Is there a gap in a qubit chain with the moves 010 ↔ 100 and 011 ↔ 101 ↔ 110?

Each site of an infinite chain has the states |0⟩, |1⟩, and H = Σhᵢ, where hᵢ acts on 3 consecutive sites as P₁ + P₂ + P₃, with orthogonal projectors on
P₁: 3|010⟩ − 2|100⟩
P₂: |011⟩ − |101⟩ + |110⟩
P₃: the span of |001⟩, |111⟩
Bound Δ, the infimum of the positive spectrum over all finite defects and domain walls between zero-energy states.

All bounds are rounded outwards (lower ones down, upper ones up). The percentage width comes from the printed bounds, as does the percentage after “at least”, which is rounded down.

The moves conserve the count N(1). Up to period 3, the repeating pattern on which no term acts is 0.

Upper bounds. H maps a finite defect in such patterns only to other shapes and positions of it, and any positive level among these is at least Δ (z is the Bloch phase per step, tried at ±1). A search of hundreds of defects for low levels gave this example:
- …000 1 000… only hops, in steps of 1. On it 13H = 26 − 6z − 6z⁻¹. At z = 1 this is 14/13.

On 4 sites, h₁+h₂ splits the strings on which it acts into connected classes:
0001: 1
0010 0100 1000: [[22,−6,0], [−6,13,−6], [0,−6,4]]/13, characteristic polynomial (x − 1)(169x² − 338x + 16), eigenvalues (13 − 3√17)/13, 1, (13 + 3√17)/13
0011 0101 0110 1001 1010 1100: [[52,−13,13,0,0,0], [−13,40,−13,−18,0,0], [13,−13,26,0,−13,13], [0,−18,0,51,0,0], [0,0,−13,0,40,−31], [0,0,13,0,−31,25]]/39, characteristic polynomial 1521x⁶ − 9126x⁵ + 20345x⁴ − 20540x³ + 9053x² − 1362x + 9, eigenvalues 0.00692, 0.289, 0.637, 1.36, …
0111 1011 1101 1110: [[4,−1,1,0], [−1,2,−2,1], [1,−2,2,−1], [0,1,−1,4]]/3, eigenvalues 0, 2/3, 4/3, 2
1111: 2

On 5 sites, h₁+h₂+h₃ has these classes:
00001: 1
00010 00100 01000 10000: [[22,−6,0,0], [−6,26,−6,0], [0,−6,13,−6], [0,0,−6,4]]/13, characteristic polynomial (x − 1)(169x³ − 676x² + 656x − 32), eigenvalues 0.0515, 1, 1.51, 2.44
the 10 strings connected to 00011: eigenvalues 0.0748, 0.293, 1, 1.06, …
the 10 strings connected to 00111: eigenvalues 0.296, 0.325, 0.650, 0.736, …
01111 10111 11011 11101 11110: [[7,−1,1,0,0], [−1,5,−2,1,0], [1,−2,3,−2,1], [0,1,−2,5,−1], [0,0,1,−1,7]]/3, characteristic polynomial (x − 3)(9x² − 21x + 7)(3x² − 11x + 9), eigenvalues (7 − √21)/6, (11 − √13)/6, (7 + √21)/6, (11 + √13)/6, …
11111: 3

A short certificate, checked exactly, is M = 0.14{h₁,h₂} + 0.24{h₂,h₃} + 0.62{h₃,h₄} + 0.25{h₁,h₃} + 0.75{h₂,h₄} + {h₁,h₄} + ΣᵢΣ_P aᵢ(P) Pᵢ ≥ 0, where h = ΣP:
projector | a₁, a₂, a₃, a₄ | 1 − Σa
P₁ | 0.3, 0.16, 0.22, −0.13 | 0.45
P₂ | 0.35, 0.5, 0.2, −0.5 | 0.45
P₃ | 0.07, 0.3, 0.16, 0.02 | 0.45
The anticommutators have total weight 1 at each distance up to 3, as in H², and farther terms commute and have products ≥ 0. So the translates of M add up to at most H² − 0.45H, and Δ ≥ 0.45.

Lower bounds. Let εₘ be the least nonzero level of m consecutive terms with open ends. Terms more than 2 apart commute, so their products are ≥ 0, and ‖h‖ ≤ 1. Squaring the block and adding its translates, as Knabe did, then gives Δ ≥ (mεₘ − 2²)/(m − 2), which no length below makes positive. More flexibly, a semidefinite program makes Σᵢⱼhᵢhⱼ/(m − |i − j|) − γΣhᵢ/m + Y⊗1 − 1⊗Y ≥ 0 on the block, where Y acts on the excited states of m − 1 terms, within each class of strings that they connect. Over all translates Y cancels and only distant products are missing, so H² ≥ γH and Δ ≥ γ.
m | largest matrix | εₘ ≥ | in the class of | unknowns in Y | γ | seconds
3 | 10 | 0.0514 | 00010 | 35 | fails (≈ −0.22) | 0.03
4 | 20 | 0.0516 | 000010 | 137 | 0.951 | 0.05
5 | 35 | 0.0516 | 0000010 | 488 | 1.032 | 0.1
6 | 70 | 0.0516 | 00000010 | 1773 | 1.07692 | 1
7 | 126 | 0.0516 | 000000010 | – | not run | 0.06
8 | 252 | 0.0516 | 0000000010 | – | not run | 0.2

What mattered at m = 6. Each version of that inequality is limited by a worst block state (uncertified), whose products at distance 0, 1, … add up to about the best γ, in units of its energy. With Y = 0 it has 21, 19, 58, 2, <1, ≈0% of its energy on successive terms, whereas Y forces equal shares.
version | % of its energy in the leading parts of h | products by distance | γ
Y = 0 | P₁: 71, P₂: 15, P₃: 14 | 1.000, −0.612, −0.667, 0.069, 0.003, 0.0002 | none
no products beyond distance 2 | P₁: 37, P₃: 32, P₂: 31 | 1.000, −0.388, −0.321 | 0.291
full | P₃: 93, P₁: 7 | 1.000, 0.363, −0.286, ≈0, ≈0, ≈0 | 1.07692

So 1.07692 ≤ Δ ≤ 14/13, a width of under 0.001% of the upper bound. The level ε₈ ≤ 0.0517, with 41, 55, 4, <1, ≈0, ≈0, ≈0, ≈0% of its energy on successive terms, lies at least 95% below Δ: the ends put it inside the bulk gap.